An infinite trigonal-prismatic (1H) layer of CaBr₂, with a cell of 7.8 bohr and model ions

The sheet has two axes of 7.8 bohr at 120°, and each cell holds Ca at (0, 0, 0) and Br at (1/3, 2/3, 3.35), (1/3, 2/3, −3.35), given as two fractions of those axes and a height z in bohr. The atoms are clamped model ions, with Z = 2, r_c = 1.75 for Ca, and Z = 7, r_c = 0.8 for Br. They repel as point charges, and attract an electron by −Z[erf(2r/r_c + 2) + erf(2r/r_c − 2)]/2r. Electrons, N = 16 per cell, move in all of three-dimensional space with kinetic energy p²/2 and repulsion 1/r (atomic units). Bound the ground-state energy per cell, e, in the limit of large periodic supercells.

Bounds are rounded outwards (lower ones down, upper ones up). Gaps and percentages come from the printed numbers.

From below. Replace the repulsion by erf(r/s)/r with s = 1.4, which is smaller and has a positive Fourier transform. Its energy then lies above its tangent at any reference charge (Onsager). Neutralize each ion by Gaussian clouds ∝ exp(−r²/w²), with the charges Ca 2 (w = 3.9); Br 7 (w = 1.6). The electrons become independent, and a cloud of charge q adds q erf(r/√(w² + s²))/r to its ion's potential, which makes it short-ranged:

r | 0.4 | 0.8 | 2 | 3 | 4
Ca | 0.47 | 0.38 | −0.15 | −0.19 | −0.086
Br | 2.3 | −0.83 | −0.64 | −0.11 | −0.014

The constants per cell are −N/(s√π) = −6.448 for the electrons' self-energy, −21.176 for the clouds', and 1.213 from the leftover repulsions Σqq′ erfc(d/√(w² + w′² + s²))/d between sites at distance d. They come from these pairs, at unrounded d:

pair | d | number per cell | energy
Ca–Br | 5.613 | 6 | 1.107
Br–Br | 6.700 | 1 | 0.003
Ca–Ca | 7.800 | 3 | 0.081
Br–Br | 7.800 | 6 | 0.001
Ca–Br | 9.610 | 6 | 0.019
others | – | – | 0.002

Neumann walls can only lower the levels, so cut space at a centred slab of thickness 16. Outside it the potential exceeds −0.0049, so nothing there lies below the Fermi level, −0.201. Each screened ion's potential is negative from the walls on, so adding its mirror images lowers the potential inside and makes it periodic. Those bands are certified with 3175 cosine and plane waves, where a Schur complement for the others costs 0.0095, and on 81 k-points, where concavity in k costs 0.028. With both allowances they sum to at least −5.714, and the occupied ones, with all but the farthest waves' part of that complement, are:

band | parity | near k = 0 | sampled range | electrons | energy
1 | even in z | −0.731 | −0.731 to −0.725 | 2 | −1.454
2 | odd in z | −0.723 | −0.723 to −0.718 | 2 | −1.440
3 | even in z | −0.271 | −0.271 to −0.253 | 2 | −0.529
4 | even in z | −0.212 | −0.256 to −0.212 | 2 | −0.495
5 | even in z | −0.212 | −0.252 to −0.212 | 2 | −0.453
6 | odd in z | −0.212 | −0.249 to −0.211 | 2 | −0.474
7 | odd in z | −0.203 | −0.236 to −0.203 | 2 | −0.431
8 | odd in z | −0.203 | −0.208 to −0.201 | 2 | −0.408
The energies total −5.684. Concavity, the farthest waves and rounding take off another 0.030.

From above. Take Bloch orbitals that vanish on the walls (3024 waves, periodic parts frozen around each of 25 k-points). Confining the electric field to the slab can only raise its energy (Thomson), which bounds the electrostatics by an Ewald sum over mirror images, whose cores only repel. The freezing damps exchange at separation r by no more than a factor 1 − (r/18)², and what lies beyond is negative and dropped.

trial state | kinetic | ions and Hartree ≤ | exchange ≤ | e ≤ | time
unpolarized | 8.948 | −31.029 | −5.122 | −27.20 | 44 s

The lower bound depends on the clouds as follows, each with its own s. The sums list the three constants in the order above, and gaps are relative to the trial state's exchange energy.

clouds | s | constants + bands | e ≥ | gap to −27.20, over 5.122 | time
points (w = 0) | 2.2 | −4.103 − 26.158 + 0.005 − 5.388 | −35.65 | 165% | 21 s
Ca 2 (w = 3.9); Br 7 (w = 1.6) | 1.4 | −6.448 − 21.176 + 1.213 − 5.714 | −32.13 | 96% | 16 s

At fixed clouds, s trades two losses, measured here in the best trial state: the dropped repulsion erfc(r/s)/r, mirror images included, and the energy of the density's fluctuations about its mean.

s | dropped repulsion | fluctuations | constants + bands | e ≥
0.63 | 0.433 | 9.59 | −14.329 − 23.946 + 1.023 − 1.339 | −38.60
0.98 | 1.04 | 4.88 | −9.211 − 22.825 + 1.090 − 2.513 | −33.46
1.4 | 2.09 | 2.62 | −6.448 − 21.176 + 1.213 − 5.714 | −32.13
1.8 | 3.30 | 1.62 | −5.015 − 19.512 + 1.377 − 9.549 | −32.70
2.1 | 4.29 | 1.19 | −4.299 − 18.293 + 1.537 − 12.579 | −33.64

The walls can also be moved in. The spreads are the electrons' uncertified rms z.

slab | potential outside ≥ | e ≥ (Neumann) | spread | e ≤ (Dirichlet) | spread
12 | −0.23 | −32.50 | some at the floor | −26.76 | 3.31
14 | −0.035 | −32.17 | 3.47 | −27.14 | 3.41
16 | −0.0049 | −32.13 | 3.44 | −27.20 | 3.44

So −32.13 ≤ e ≤ −27.20, a gap of 0.308 per electron. Per cell it is 96% of the trial exchange energy and 18% of the upper bound's size. Narrowing the slab to 12 costs 0.37 below and 0.44 above, and there the proved floor outside, which is not sharp, limits the Fermi level. At s = 1.4 the two losses make up 42.4% and 53.1% of the gap, and the band sum's allowances 0.8%, which leaves 3.7% for the rest.